29 free fermions in a floor plan of eight rectangles

A · · ·
B C D E
F · G H

The lettered columns are 1, 2, 1 and 2 wide, and the rows, from the top, 1, 1 and 1 high. Spinless fermions fill the lowest 29 levels λₙ of the continuum −∇² in their union, which has hard walls. Bound each level and the total energy. Which level is sin πx sin πy?

Bounds are rounded outwards (lower ones down, upper ones up). Gaps and percentages come from the printed bounds.

With area 11, the Li–Yau bound on the sum is 2π×29²/11 ≥ 480.3. Cutting the region into rectangles, and freeing each side that isn't entirely wall, lowers every level. A rectangle's levels are π² times the sum of (half-waves/length)² along x and y:

piece | size | hard on | levels/π²
A | 1×1 | left, right, top | 1 + (1/2)² = 5/4; 1 + (3/2)² = 13/4; too high: 2² + (1/2)² = 17/4
B | 1×1 | left | (1/2)² + 0 = 1/4; (1/2)² + 1 = 5/4; (3/2)² + 0 = 9/4; (3/2)² + 1 = 13/4; too high: (1/2)² + 2² = 17/4
C | 2×1 | bottom, top | 0 + 1 = 1; (1/2)² + 1 = 5/4; 1 + 1 = 2; (3/2)² + 1 = 13/4; 0 + 2² = 4; too high: (1/2)² + 2² = 17/4
DEGH | 3×2 | right, bottom, top | (1/6)² + (1/2)² = 5/18; (1/2)² + (1/2)² = 1/2; (5/6)² + (1/2)² = 17/18; (1/6)² + 1 = 37/36; (1/2)² + 1 = 5/4; (7/6)² + (1/2)² = 29/18; (5/6)² + 1 = 61/36; (1/6)² + (3/2)² = 41/18; (7/6)² + 1 = 85/36; (1/2)² + (3/2)² = 5/2; (3/2)² + (1/2)² = 5/2; (5/6)² + (3/2)² = 53/18; (3/2)² + 1 = 13/4; (7/6)² + (3/2)² = 65/18; (11/6)² + (1/2)² = 65/18; (1/6)² + 2² = 145/36; too high: (1/2)² + 2² = 17/4
F | 1×1 | left, right, bottom | 1 + (1/2)² = 5/4; 1 + (3/2)² = 13/4; too high: 2² + (1/2)² = 17/4

Hard partitions raise every level:

piece | size | levels/π²
ABF | 1×3 | 1 + (1/3)² = 10/9; 1 + (2/3)² = 13/9; 1 + 1 = 2; 1 + (4/3)² = 25/9; 1 + (5/3)² = 34/9; 2² + (1/3)² = 37/9; 2² + (2/3)² = 40/9; 1 + 2² = 5; 2² + 1 = 5; too high: 2² + (4/3)² = 52/9
C | 2×1 | (1/2)² + 1 = 5/4; 1 + 1 = 2; (3/2)² + 1 = 13/4; (1/2)² + 2² = 17/4; 1 + 2² = 5; 2² + 1 = 5; too high: (3/2)² + 2² = 25/4
DEGH | 3×2 | (1/3)² + (1/2)² = 13/36; (2/3)² + (1/2)² = 25/36; (1/3)² + 1 = 10/9; 1 + (1/2)² = 5/4; (2/3)² + 1 = 13/9; 1 + 1 = 2; (4/3)² + (1/2)² = 73/36; (1/3)² + (3/2)² = 85/36; (2/3)² + (3/2)² = 97/36; (4/3)² + 1 = 25/9; (5/3)² + (1/2)² = 109/36; 1 + (3/2)² = 13/4; (5/3)² + 1 = 34/9; (4/3)² + (3/2)² = 145/36; (1/3)² + 2² = 37/9; 2² + (1/2)² = 17/4; (2/3)² + 2² = 40/9; 1 + 2² = 5; 2² + 1 = 5; too high: (5/3)² + (3/2)² = 181/36

Crouzeix–Raviart levels μₙ on triangles of diameter at most h give 1/λₙ ≤ 1/μₙ + (0.1893h)² (Liu). This proves λ₃₆ ≥ 50.9, which lets the Lehmann–Goerisch method turn 35 piecewise polynomial Ritz functions into lower bounds. Level by level, there are four lower bounds and two upper ones:

n | ≥ cut | ≥ enclosing 6×3 box | ≥ Liu | ≥ Lehmann | ≤ Ritz | ≤ partitioned
1 | 2.46 | 1.37 | 3.49 | 3.4977 | 3.4978 | 3.57
2 | 2.74 | 2.19 | 6.49 | 6.5198 | 6.5199 | 6.86
3 | 4.93 | 3.56 | 7.97 | 8.0581 | 8.0582 | 10.97
4 | 9.32 | 4.66 | 10.21 | 10.2729 | 10.2731 | 10.97
5 | 9.86 | 5.48 | 11.09 | 11.1460 | 11.1461 | 12.34
6 | 10.14 | 5.48 | 12.12 | 12.1815 | 12.1816 | 12.34
7 | 12.33 | 6.85 | 13.70 | 13.7782 | 13.7783 | 14.26
8 | 12.33 | 7.95 | 13.83 | 13.9296 | 13.9297 | 14.26
9 | 12.33 | 8.77 | 15.24 | 15.3399 | 15.3400 | 19.74
10 | 12.33 | 10.14 | 17.54 | 17.6694 | 17.6695 | 19.74
11 | 12.33 | 10.96 | 19.60 | 19.7392 | 19.7393 | 19.74
12 | 15.90 | 10.96 | 19.67 | 19.8334 | 19.8335 | 20.02
13 | 16.72 | 11.24 | 22.74 | 22.9518 | 22.9519 | 23.31
14 | 19.73 | 12.33 | 23.16 | 23.3776 | 23.3777 | 26.60
15 | 22.20 | 14.25 | 26.08 | 26.3968 | 26.3971 | 27.42
16 | 22.48 | 14.25 | 26.15 | 26.4332 | 26.4334 | 27.42
17 | 23.30 | 14.53 | 26.61 | 26.8866 | 26.8868 | 29.89
18 | 24.67 | 16.72 | 28.42 | 28.7661 | 28.7663 | 32.08
19 | 24.67 | 17.82 | 30.80 | 31.1890 | 31.1893 | 32.08
20 | 29.06 | 17.82 | 31.97 | 32.3876 | 32.3879 | 37.29
21 | 32.07 | 18.64 | 35.90 | 36.3888 | 36.3897 | 37.29
22 | 32.07 | 18.64 | 36.63 | 37.2087 | 37.2102 | 39.76
23 | 32.07 | 19.73 | 37.74 | 38.3522 | 38.3533 | 40.58
24 | 32.07 | 20.01 | 38.66 | 39.4266 | 39.4282 | 40.58
25 | 32.07 | 21.93 | 38.95 | 39.6258 | 39.6275 | 41.95
26 | 35.64 | 21.93 | 39.89 | 40.5393 | 40.5402 | 41.95
27 | 35.64 | 23.30 | 41.03 | 41.7276 | 41.7290 | 43.87
28 | 39.47 | 23.30 | 42.17 | 42.9149 | 42.9177 | 43.87
29 | 39.75 | 24.39 | 42.81 | 43.5556 | 43.5585 | 49.35

Below, bracketing sums the cut and partitioned columns, and the finer Liu row and the last row sum theirs. The other rows are separate runs. Rows with a polynomial degree use Lehmann–Goerisch and Ritz, on meshes that are plain or graded towards the re-entrant corners. Liu's totals are compared with the last upper bound.

method | size | total ≥ | total ≤ | gap/upper | time
bracketing | 5 and 3 pieces | 610 | 781 | 22% | –
Liu, h = 0.35 | 632 edges | 609.9 | – | 16% | 0.1 s
Liu, h = 0.088 | 10592 edges | 720.6 | – | 1.3% | 2.6 s
degree 2 | 185 functions | no bound, as Ritz value 35 is 56.66 | 767.3 | – | 30 ms
degree 3 | 445 functions | 694 | 734 | 5.4% | 0.1 s
degree 3, graded | 769 functions | 705 | 733 | 3.8% | 0.2 s
degree 5, graded | 3141 functions | 730.093 | 730.112 | 0.0026% | 0.6 s

The function sin πx sin πy vanishes on every grid line, so 2π² = 19.739… is an exact level. Only the enclosure of λ₁₁ contains it, so it is that level, and simple. It has 11 nodal domains, which is all that Courant's theorem allows.